A two-electron InAs quantum dot in a magnetic field

Two electrons move in a continuous plane with ħω₀ = 1 meV of parabolic confinement and a perpendicular field of 0.1 T. InAs is modelled by one band with m* = 0.023, dielectric constant 15.2 and |g*| = 15, taking 1 hartree = 27211.4 meV and μ_B = 0.057884 meV/T as exact. Is the ground state a singlet or a triplet?

Bounds on ε, on energies and on the fields at which levels change order are rounded outwards (lower ones down, upper ones up). Percentages come from the printed bounds.

In meV, ½ħω_c = 0.057884 × 0.1/0.023 = 0.25167, ħω = √(1² + 0.25167²) = 1.0312, and the effective hartree is 27211.4 × 0.023/15.2² = 2.7089. So the relative motion is p² + r²/4 + λ/r with λ = √(2.7089/1.0312) = 1.6208. If λ/r raises its lowest level of angular momentum m by ε, the energy is 1.0312(2 + m + ε) − 0.25167m, less 15 × 0.057884 × 0.1 = 0.08683 for the triplets of odd m. Only m ≥ 0 can win.

In the free state, Bazley gives ε ≥ min(λ/⟨r⟩, 2), and first order ε ≤ λ⟨r⟩/(2m + 1). The tangent 1/r ≥ 3/2a − r²/2a³ leaves an oscillator.
m | ⟨r⟩ | Bazley | a | tangent | first order
0 | √(π/2) | 1.293 | 1.8 | 1.3507 + 1(√0.4442 − 1), so 1.017 | 2.032
1 | (3/2)√(π/2) | 0.862 | 2.2 | 1.1051 + 2(√0.6956 − 1), so 0.773 | 1.016
2 | (15/8)√(π/2) | 0.689 | 2.6 | 0.9351 + 3(√0.8156 − 1), so 0.644 | 0.762

Now let f be that state times n powers of r. Rayleigh–Ritz gives upper bounds, and the inner projection λ/r ≥ λ|g⟩⟨g|r|g⟩⁻¹⟨g|, on the functions g = (free Hamiltonian − energy)f, gives lower ones.
m | at λ = 0 | simple bounds | n = 8
0 | 2.062 | [3.395, 4.158] | [3.57479, 3.57480]
1 | 2.755 | [3.643, 3.803] | [3.72462, 3.72463]
2 | 3.621 | [4.331, 4.408] | [4.37863, 4.37864]
The tangent at a = 2.9 puts m = 3 above 4.894 even with the Zeeman term, and rises by about 0.71 for each further m. So the ground state is the m = 0 singlet, with the m = 1 triplet 0.14982 to 0.14984 meV higher. Of the listed m, the simple bounds would leave m = 0 and 1 open.

The first five m have these energies at other fields, where a higher m may lie lower.
B (T) | ħω | λ | m = 0 | m = 1 | m = 2 | m = 3 | m = 4
0 | √(1 + 0²) = 1.000 | 1.646 | [3.484, 3.485] | [3.953, 3.954] | [4.745, 4.746] | [5.630, 5.631] | [6.555, 6.556]
0.025 | √(1 + 0.06292²) = 1.002 | 1.644 | [3.489, 3.490] | [3.876, 3.877] | [4.628, 4.629] | [5.430, 5.431] | [6.316, 6.317]
0.05 | √(1 + 0.1258²) = 1.008 | 1.639 | [3.507, 3.508] | [3.812, 3.813] | [4.528, 4.529] | [5.251, 5.252] | [6.101, 6.102]
0.15 | √(1 + 0.3775²) = 1.069 | 1.592 | [3.683, 3.684] | [3.687, 3.688] | [4.291, 4.292] | [4.733, 4.734] | [5.477, 5.478]
0.2 | √(1 + 0.50334²) = 1.1195 | 1.556 | [3.829, 3.830] | [3.694, 3.695] | [4.261, 4.262] | [4.581, 4.582] | [5.291, 5.292]
0.3 | √(1 + 0.7550²) = 1.253 | 1.470 | [4.210, 4.211] | [3.819, 3.820] | [4.339, 4.340] | [4.446, 4.447] | [5.120, 5.121]

These selected pairs of levels provably change order:
m | n | between (T) | width/upper end | time
0 and 1 | 2 | 0.1496 and 0.1538 | 2.7% | 0.27 s
0 and 1 | 3 | 0.15114 and 0.15121 | 0.046% | 0.23 s
0 and 1 | 4 | 0.15116 and 0.15117 | 0.0066% | 0.22 s
1 and 3 | 8 | 0.74783 and 0.74784 | 0.0013% | 0.26 s